Density-matrix bounds for ClNB⁻ as the B–N bond stretches, (8e, 7o)

The model geometry is linear, with these bond lengths in Å: B–N 1.30; N–Cl 1.66. From there B–N is set to r = 1.3, 1.6, 1.9, 2.2, 2.6 and 3.2 Å, the pieces moving rigidly. At each point H is the Coulomb Hamiltonian of 8 electrons in the 7 natural orbitals of a ¹A₁ CASSCF/cc-pVDZ solution, with 11 inner orbitals (7 a₁, 2 b₁, 2 b₂) kept full. This finite model is defined by its integrals in double precision, and its lower bounds say nothing about the continuum.

Orbitals at 1.3 Å (C2v labels; main atomic weights):
1 (a₁): σ on B; B 2s 77%, B 2p 11%
2 (a₁): σ(B–N); N 2s 49%, B 2p 39%
3 (b₁), 4 (b₂): π(B–N); N 2p 75%, B 2p 24%
5 (b₁), 6 (b₂): π*(B–N); B 2p 64%, N 2p 23%, non-valence 12%
7 (a₁): σ*(B–N); B 2p 43%, N 2s 30%

E(r) is H's lowest singlet eigenvalue, in millihartree (mEh) from −538.540 hartree. The correlation energy will mean its depth below the restricted Hartree–Fock solution of H that is reached from Φ, the closed-shell determinant of these orbitals with most weight in that state. How do the lower bounds hold up along this path, and do MP2 or coupled cluster fall below them?

Energy bounds are rounded outwards (lower ones down, upper ones up), and MP2, CCSD and CCSD(T) energies towards E. The bounds' gaps, and the percentages that follow, come from the printed numbers.

⟨H⟩ is linear in the one- and two-electron density matrices (the moments), so its minimum under conditions that every state obeys is a lower bound, here certified in interval arithmetic. The minimizing moments are called the optimum. With annihilators a, occupations n = a†a and their total N, ⟨B†B⟩ ≥ 0 for any linear combination B of monomials aa (D), a†a† (Q) or a†a (G). For aaa (T1) or a†aa (T2), the three-electron terms cancel in ⟨B†B + BB†⟩ ≥ 0. The moments are spin-invariant, and obey the sum rules ⟨X(N − 8)⟩ = ⟨XS_z⟩ = 0 for X = 1 or a†a.

Full CI gives the trial state Ψ (¹A₁), which is numerically exact, so the gaps below are the lower bounds' own slack.
r | natural occupations | weight of Φ | correlation energy | E ≤
1.3 Å | 1.99 1.98 1.96 1.96 0.04 0.04 0.02 | 0.95 | 93.2 | −93.445
1.6 Å | 1.99 1.97 1.93 1.93 0.07 0.07 0.03 | 0.92 | 116 | −47.746
1.9 Å | 1.98 1.96 1.89 1.89 0.12 0.12 0.04 | 0.87 | 141 | 25.756
2.2 Å | 1.98 1.95 1.82 1.82 0.20 0.20 0.05 | 0.79 | 162 | 81.43
2.6 Å | 1.99 1.91 1.68 1.68 0.34 0.34 0.05 | 0.60 | 165 | 125.99
3.2 Å | 2.00 1.99 1.90 1.14 0.86 0.06 0.05 | 0.53 | 191 | 148.76

Lower bounds, with each gap as a share of the correlation energy:
r | DQ | DQG | DQG+T1 | DQG+T1+T2
1.3 Å | −490 (425%) | −99.76 (6.8%) | −96.71 (3.5%) | −93.905 (0.49%)
1.6 Å | −579 (458%) | −57.48 (8.4%) | −53.35 (4.8%) | −48.696 (0.82%)
1.9 Å | −635 (469%) | 9.76 (11%) | 15.80 (7.1%) | 23.901 (1.3%)
2.2 Å | −669 (463%) | 58.6 (14%) | 64.96 (10%) | 76.00 (3.4%)
2.6 Å | −543 (405%) | 97.1 (18%) | 102.6 (14%) | 111.03 (9.1%)
3.2 Å | −485 (332%) | 122.9 (14%) | 129.85 (9.9%) | 135.45 (7.0%)
mean seconds | 0.03 | 0.05 | 0.1 | 0.5

Next is the DQG optimum, uncertified. An eigenvalue is the least value of a condition's mean square over B with coefficients of norm 1 (– if above −10⁻⁵). At 2.6 Å and 3.2 Å another singlet is so close that the optimum may resemble a mixture of states.
r | DQG gap | largest difference from Ψ's occupations | T1 eigenvalue | T2 eigenvalue | gap closed by T1
1.3 Å | 6.315 | 0.0058 | −0.0046 | −0.0059 | 48%
1.6 Å | 9.734 | 0.014 | −0.0084 | −0.013 | 42%
1.9 Å | 15.996 | 0.032 | −0.015 | −0.023 | 38%
2.2 Å | 22.83 | 0.058 | −0.020 | −0.033 | 28%
2.6 Å | 28.89 | 0.10 | −0.032 | −0.059 | 19%
3.2 Å | 25.86 | 0.56 | −0.042 | −0.049 | 27%

At 1.3 Å, Ψ has the leading weights |2222000⟩ 0.949, |2211110⟩ 0.014, |2202200⟩ 0.0094 (digits are occupations of that point's natural orbitals, in order). The DQG optimum violates T2, for example on orbitals 1 [σ on B] and 7 [σ*(B–N)]. For B = a†₁↓a₇↓a₁↑ (braces are anticommutators), {B†, B} = n₁↑(1−n₁↓)n₇↓ + (1−n₁↑)n₁↓(1−n₇↓) = n₁↓ − n₁↑n₁↓ + n₁↑n₇↓ − n₁↓n₇↓ has the mean 0.0004 in Ψ, but −0.0006 in that optimum. Alone, this inequality gives E ≥ −99.66, closing 1.6% of the gap.

That optimum also violates T1, for example on orbitals 1 [σ on B], 2 [σ(B–N)] and 7 [σ*(B–N)]. Take B₁ = a₇↑a₂↓a₂↑ and B₂ = a₇↑a₂↑a₁↓.
rounded mean of | Ψ | DQG
{B₁†, B₁} = n₂↑n₂↓n₇↑ + (1−n₂↑)(1−n₂↓)(1−n₇↑) = 1 − n₂↑ − n₂↓ − n₇↑ + n₂↑n₂↓ + n₂↑n₇↑ + n₂↓n₇↑ | 0.0019 | 0.0018
{B₂†, B₂} = n₁↓n₂↑n₇↑ + (1−n₁↓)(1−n₂↑)(1−n₇↑) | 0.0019 | 0.0013
{B₁†, B₂} = −[n₂↑n₇↑ − (1−n₂↑)(1−n₇↑)]a†₂↓a₁↓ = (1 − n₂↑ − n₇↑)a†₂↓a₁↓ | −0.0007 | −0.0021
In the last column the cross term's size exceeds the Cauchy–Schwarz limit √(0.0018×0.0013) = 0.0015. For B = B₁ + B₂, ⟨B†B + BB†⟩ = 0.0018 + 0.0013 − 2×0.0021 = −0.0011, against 0.0024 in Ψ. Alone, this 2×2 block gives E ≥ −99.72, closing 0.6% of the gap.

At 2.6 Å, where the DQG gap is largest in mEh, Ψ has the leading weights |2222000⟩ 0.604, |2211110⟩ 0.101, |2212100⟩ 0.058. The DQG optimum violates T2, for example on orbitals 2 [B 2sσ], 3 [π(B–N)] and 5 [π*(B–N)]. Take B₁ = n₂↑a₃↑, B₂ = n₂↓a₃↑ and B₃ = a†₂↓a₅↓a₂↑.
rounded mean of | Ψ | DQG
{B₁†, B₁} = n₂↑n₃↑ + n₂↑(1−n₃↑) = n₂↑ | 0.956 | 0.935
{B₂†, B₂} = n₂↓n₃↑ + n₂↓(1−n₃↑) | 0.956 | 0.935
{B₃†, B₃} = n₂↑(1−n₂↓)n₅↓ + (1−n₂↑)n₂↓(1−n₅↓) | 0.002 | −0.004
{B₁†, B₂} = n₂↑n₂↓n₃↑ + n₂↑n₂↓(1−n₃↑) = n₂↑n₂↓ | 0.955 | 0.933
{B₁†, B₃} = −a†₂↓a₅↓a₂↑a†₂↑a†₃↑a₂↑ = a†₂↓a†₃↑a₅↓a₂↑ | 0.000 | −0.011
{B₂†, B₃} = −a†₂↓a†₃↑a₂↓a†₂↓a₅↓a₂↑ = −a†₂↓a†₃↑a₅↓a₂↑ | 0.000 | 0.011
The last column's −0.004 for B₃ is already impossible, and the cross terms make it worse. For B = B₁ − B₂ + B₃, ⟨B†B + BB†⟩ = 0.935 + 0.935 − 0.004 − 2×0.933 − 2×0.011 − 2×0.011 = −0.044, against 0.004 in Ψ. Alone, this 3×3 block gives E ≥ 98.2, closing 3.8% of the gap.

That optimum also violates T1, for example on orbitals 2 [B 2sσ], 3, 4 [π(B–N)] and 5, 6 [π*(B–N)]. Take B₁ = a₄↑a₃↑a₂↓ and B₂ = a₆↑a₅↑a₂↓.
rounded mean of | Ψ | DQG
{B₁†, B₁} = n₂↓n₃↑n₄↑ + (1−n₂↓)(1−n₃↑)(1−n₄↑) = 1 − n₂↓ − n₃↑ − n₄↑ + n₂↓n₃↑ + n₂↓n₄↑ + n₃↑n₄↑ | 0.684 | 0.606
{B₂†, B₂} = n₂↓n₅↑n₆↑ + (1−n₂↓)(1−n₅↑)(1−n₆↑) | 0.044 | 0.010
{B₁†, B₂} = [n₂↓ + (1−n₂↓)]a†₃↑a†₄↑a₆↑a₅↑ = a†₃↑a†₄↑a₆↑a₅↑ | 0.080 | 0.112
In the last column the cross term's size exceeds the Cauchy–Schwarz limit √(0.606×0.010) = 0.078. For B = B₁ − 4B₂, ⟨B†B + BB†⟩ = 0.606 + 16×0.010 − 8×0.112 = −0.130, against 0.748 in Ψ. Alone, this 2×2 block gains next to nothing.

At 3.2 Å, Ψ has the leading weights |2222000⟩ 0.533, |2220200⟩ 0.400, |2202020⟩ 0.016. The DQG optimum violates T1, for example on orbitals 2 [N 2pπ], 4 [π(B–N)], 5 [π*(B–N)] and 6 [B 2pπ]. Take B₁ = a₆↑a₅↑a₂↑ and B₂ = a₆↑a₄↑a₂↑.
rounded mean of | Ψ | DQG
{B₁†, B₁} = n₂↑n₅↑n₆↑ + (1−n₂↑)(1−n₅↑)(1−n₆↑) = 1 − n₂↑ − n₅↑ − n₆↑ + n₂↑n₅↑ + n₂↑n₆↑ + n₅↑n₆↑ | 0.012 | 0.007
{B₂†, B₂} = n₂↑n₄↑n₆↑ + (1−n₂↑)(1−n₄↑)(1−n₆↑) | 0.016 | −0.003
{B₁†, B₂} = [n₂↑n₆↑ − (1−n₂↑)(1−n₆↑)]a†₅↑a₄↑ = −(1 − n₂↑ − n₆↑)a†₅↑a₄↑ | 0.000 | 0.027
The last column's −0.003 for B₂ is already impossible, and the cross term makes it worse. For B = B₁ − B₂, ⟨B†B + BB†⟩ = 0.007 − 0.003 − 2×0.027 = −0.050, against 0.028 in Ψ. Alone, this 2×2 block gains next to nothing.

MP2, CCSD (iterated from the CISD amplitudes) and CCSD(T) are floating-point values for the same H, on the restricted Hartree–Fock solution that Φ relaxes to. A ? means that the printed bounds do not decide. Unmarked values lie above E.
r | HOMO–LUMO gap (hartree) | MP2 | CCSD | CCSD(T)
1.3 Å | 0.79 | −85.7 | −92.09 | −92.87
1.6 Å | 0.65 | −42.9 | −43.7 | −46.74
1.9 Å | 0.47 | 25.852 | 37.8 | 26.85
2.2 Å | 0.33 | 124.4 | 99.2 | 85.2
2.6 Å | 0.24 | 202.3 | 135.5 | 133.2
3.2 Å | 0.18 | 228.8 | 148.48 ? | 147.43 ?
None of the values shown falls below a lower bound.

One point's lower bound and another's upper bound enclose E(3.2 Å) − E(1.3 Å), which the trial energies put at 242.205.
conditions | at least | at most | width over that
DQG | 122.9 − (−93.445) = 216.345 | 148.76 − (−99.76) = 248.52 | 13%
DQG+T1 | 129.85 − (−93.445) = 223.295 | 148.76 − (−96.71) = 245.47 | 9.2%
DQG+T1+T2 | 135.45 − (−93.445) = 228.895 | 148.76 − (−93.905) = 242.665 | 5.7%
DQG proves that 1.3 Å is the lowest of these points in this orbital space, whereas DQ cannot rule out 1.6 Å, 1.9 Å, 2.2 Å, 2.6 Å or 3.2 Å.